Bound states of a network with three attractive vertices and one lead

The wires are AD, BC, CE, EF, FH of length 1; AB, EG, EH of length 2. A half-infinite lead starts at G. A continuous ψ has the energy ∫ψ′² + Σαψ(vertex)², with α = −1 at C; α = −1/2 at G and H; α = 0 at E; α = 2 at D and F; α = 3 at A and B. Count the levels λ = −κ² below the continuum, and bound them.

Bounds on λ and κ are rounded outwards (lower ones down, upper ones up), and for the supersolution κ coth κℓ is rounded down and κ/sinh κℓ up. Percentages and factors come from the printed bounds, and are rounded up.

For given vertex values, named after the vertices, the least energy is approached with ψ linear on the wires and nearly constant on the leads:

9A²/2 + 9B²/2 + C² + 3D² + 3E² + 4F² + H² − AB − 2AD − 2BC − 2CE − 2EF − EG − EH − 2FH
= 3(D − A/3)² + (25/6)(A − 3B/25)² + (111/25)(B − 25C/111)² + (86/111)(C − 111E/86)² + 4(F − E/4 − H/4)² + (3/4)(H − E)² + (61/86)(E − 43G/61)² − (43/122)G².

With one negative square, there is exactly one negative level.

Cutting every wire at its midpoint lowers all levels, and forcing ψ = 0 at a vertex's neighbours raises the lowest. Either way, each attractive vertex is left at the centre of a star, whose κ solves one equation.

vertex | cut star | pinned star
C | κ[2 tanh(κ/2)] = 1, κ ≤ 1.044 | unbound: Σ1/ℓ = 2 ≥ 1
G | κ[1 + tanh(κ)] = 1/2, κ ≤ 0.37 | unbound: Σ1/ℓ = 1/2 ≥ 1/2
H | κ[tanh(κ/2) + tanh(κ)] = 1/2, κ ≤ 0.602 | unbound: Σ1/ℓ = 3/2 ≥ 1/2

So λ₁ ≥ −1.09. No pinned star binds, though the network does.

For given vertex values, the least energy plus κ²∫ψ² is a quadratic form. Its matrix Q has the diagonal α + κ×(leads) + Σκ coth κℓ and the off-diagonals −κ/sinh κℓ. At κ = 0.22, (κ coth κℓ, κ/sinh κℓ) is (1.016, 0.992) for ℓ = 1; (0.531, 0.485) for ℓ = 2. Rounded down and applied to (2, 16, 71, 1, 57, 27, 111, 52), Q gives

A: 4.547×2 − 0.485×16 − 0.992×1 = 0.342
B: 4.547×16 − 0.485×2 − 0.992×71 = 1.35
C: 1.032×71 − 0.992×(16 + 57) = 0.856
D: 3.016×1 − 0.992×2 = 1.032
E: 3.094×57 − 0.992×(71 + 27) − 0.485×(111 + 52) = 0.087
F: 4.032×27 − 0.992×(57 + 52) = 0.736
G: 0.251×111 − 0.485×57 = 0.216
H: 1.047×52 − 0.485×57 − 0.992×27 = 0.015

Such a positive vector with no negative row (a supersolution) makes Q positive semidefinite, so λ₁ ≥ −0.0484. In general Q has one negative pivot for each level below −κ². Take the pivots from A to H.

At κ = 0.214 they are 4.55, 4.49, 0.811, 2.80, 1.88, 3.51, 0.100, 0.0052, and at 0.213 the negative one is H's −0.0044, so −0.04580 ≤ λ₁ ≤ −0.04536.

Against that upper bound, κ² of the deepest cut star overstates the binding energy by at most a factor of 25, and the supersolution, with κ set just above the numerical ground state's, overstates it by at most 6.8%.

With R the inverse of the zero-energy form's matrix, changing one α by −1/Rᵥᵥ makes that form singular, and a level passes through zero.

vertex | α | Rᵥᵥ | the count becomes
A | 3 | 21/86 | 2 for α < −23/21 ≈ −1.10
B | 3 | 25/86 | 2 for α < −11/25 ≈ −0.440
C | −1 | 111/86 | 2 for α < −197/111 ≈ −1.77
D | 2 | 31/86 | 2 for α < −24/31 ≈ −0.774
E | 0 | 0 | 1 for every α
F | 2 | 1/3 | 2 for α < −1
G | −1/2 | −122/43 | 0 for α ≥ −9/61 ≈ −0.148
H | −1/2 | 4/3 | 2 for α < −5/4